First stop band for sound in a laminate of four layers

Longitudinal waves cross an infinite laminate of period 1, obeying −(p u′)′ = λ w u with λ = (2πν)². Its layers have thicknesses d = 0.3, 0.2, 0.3 and 0.2, moduli p = 5, 20, 20 and 1, and densities w = 3, 5, 3 and 1. Bound the frequencies ν₁ and ν₂ at the edges of the first gap.

Bounds are rounded outwards (lower ones down, upper ones up). Percentages come from the printed numbers, and those after “at least” are rounded down.

The edges are the two lowest antiperiodic eigenvalues λⱼ = 1/xⱼ, and by Hadamard's theorem the period's transfer matrix has (2 + tr T)/4 = Π(1 − λxⱼ). A layer with r = d/p, m = wd and φ² = λrm multiplies (u, pu′) by [[cos φ, r sin φ/φ], [−λm sin φ/φ, cos φ]]. The running product T is a power series with exact rational coefficients, shown here cut short and rounded:

through layer | r | m | T₁₁ | T₁₂ | T₂₁ | T₂₂
1 | 0.06 | 0.9 | 1 − 0.027λ + 0.0001215λ² | 0.06 − 0.00054λ | −0.9λ + 0.0081λ² | 1 − 0.027λ + 0.0001215λ²
2 | 0.01 | 1 | 1 − 0.041λ + 0.00035667λ² | 0.07 − 0.0011267λ | −1.9λ + 0.041267λ² | 1 − 0.092λ + 0.00090067λ²
3 | 0.015 | 0.9 | 1 − 0.07625λ + 0.0013241λ² | 0.085 − 0.0030129λ | −2.8λ + 0.093017λ² | 1 − 0.16175λ + 0.0026850λ²
4 | 0.2 | 0.2 | 1 − 0.65625λ + 0.025252λ² | 0.285 − 0.038396λ | −3λ + 0.1656λ² | 1 − 0.19875λ + 0.0067026λ²

The full, unrounded product has
(2 + tr T)/4 ≈ 1 − 0.21375 λ + 0.007988766 λ² − 0.0001128593 λ³ + 8.483310×10⁻⁷ λ⁴ − 3.965286×10⁻⁹ λ⁵ + …

The xⱼ are the Green's operator's eigenvalues, all positive, and Newton's identities give its traces sₙ = Σ xⱼⁿ:
s₁ = Σr Σm/4 = 0.285×3/4 = 0.21375
s₂ ≈ 0.21375 s₁ − 0.007988766 × 2 ≈ 0.02971153
s₃ ≈ 0.21375 s₂ − 0.007988766 s₁ + 0.0001128593 × 3 ≈ 0.004981819
s₄ ≈ 0.21375 s₃ − 0.007988766 s₂ + 0.0001128593 s₁ − 8.483310×10⁻⁷ × 4 ≈ 0.0008482357
s₅ ≈ 0.21375 s₄ − 0.007988766 s₃ + 0.0001128593 s₂ − 8.483310×10⁻⁷ s₁ + 3.965286×10⁻⁹ × 5 ≈ 0.0001447035

Since x₁ ≤ s₁, ν₁ ≥ 0.344 (Lyapunov, Krein). The ratio sₙ/sₙ₋₁ bounds x₁ from below, being a weighted mean of the xⱼ. Likewise the roots of (s₃ − xs₂)(s₅ − xs₄) = (s₄ − xs₃)² are Ritz values, and bound x₁ and x₂ from below. From these s₂ to s₅, x² − 0.191751x + 0.00360247 ≈ 0, so x₁ ≥ 0.17063 and x₂ ≥ 0.0211. Each leaves less of s₅ for the other: x₁⁵ + x₂⁵ ≤ s₅, with x₂ ≤ x₁, gives x₁ ≤ 0.17065 and x₂ ≤ 0.0368. The exact traces confirm all four. Without rounding, in terms of ν = 1/(2π√x), and ending at other traces, against a true gap of about 0.6590 (uncertified, from the roots of 2 + tr T):

last trace | ν₁ | ν₂ | share of the gap proved
1 | ≥ 0.344 | ≥ 0.486 | none
2 | [0.383, 0.427] | ≥ 0.498 | 10.8%
3 | [0.3851, 0.3887] | ≥ 0.626 | 36.0%
4 | [0.38526, 0.38548] | [0.760, 1.432] | 56.8%
5 | [0.3852773, 0.3852831] | [0.914, 1.096] | 80.2%
6 | [0.3852780, 0.3852782] | [1.002, 1.054] | 93.6%
7 | [0.3852780, 0.3852781] | [1.034, 1.047] | 98.4%
8 | [0.3852780, 0.3852781] | [1.0421, 1.0447] | 99.7%
9 | [0.3852780, 0.3852781] | [1.04388, 1.04440] | 99.9%

Nine traces take 24 ms and forbid 0.3852781 < ν < 1.04388, a band 92% as wide as its central frequency. By their upper bounds, the two edges supply at least 79% and 10% of s₁, and 99% and 0.25% of s₃. The travel time is Σ√(rm) ≈ 0.2324 + 0.1000 + 0.1162 + 0.2000, so Bragg's condition gives ν ≈ 0.771, inside the gap.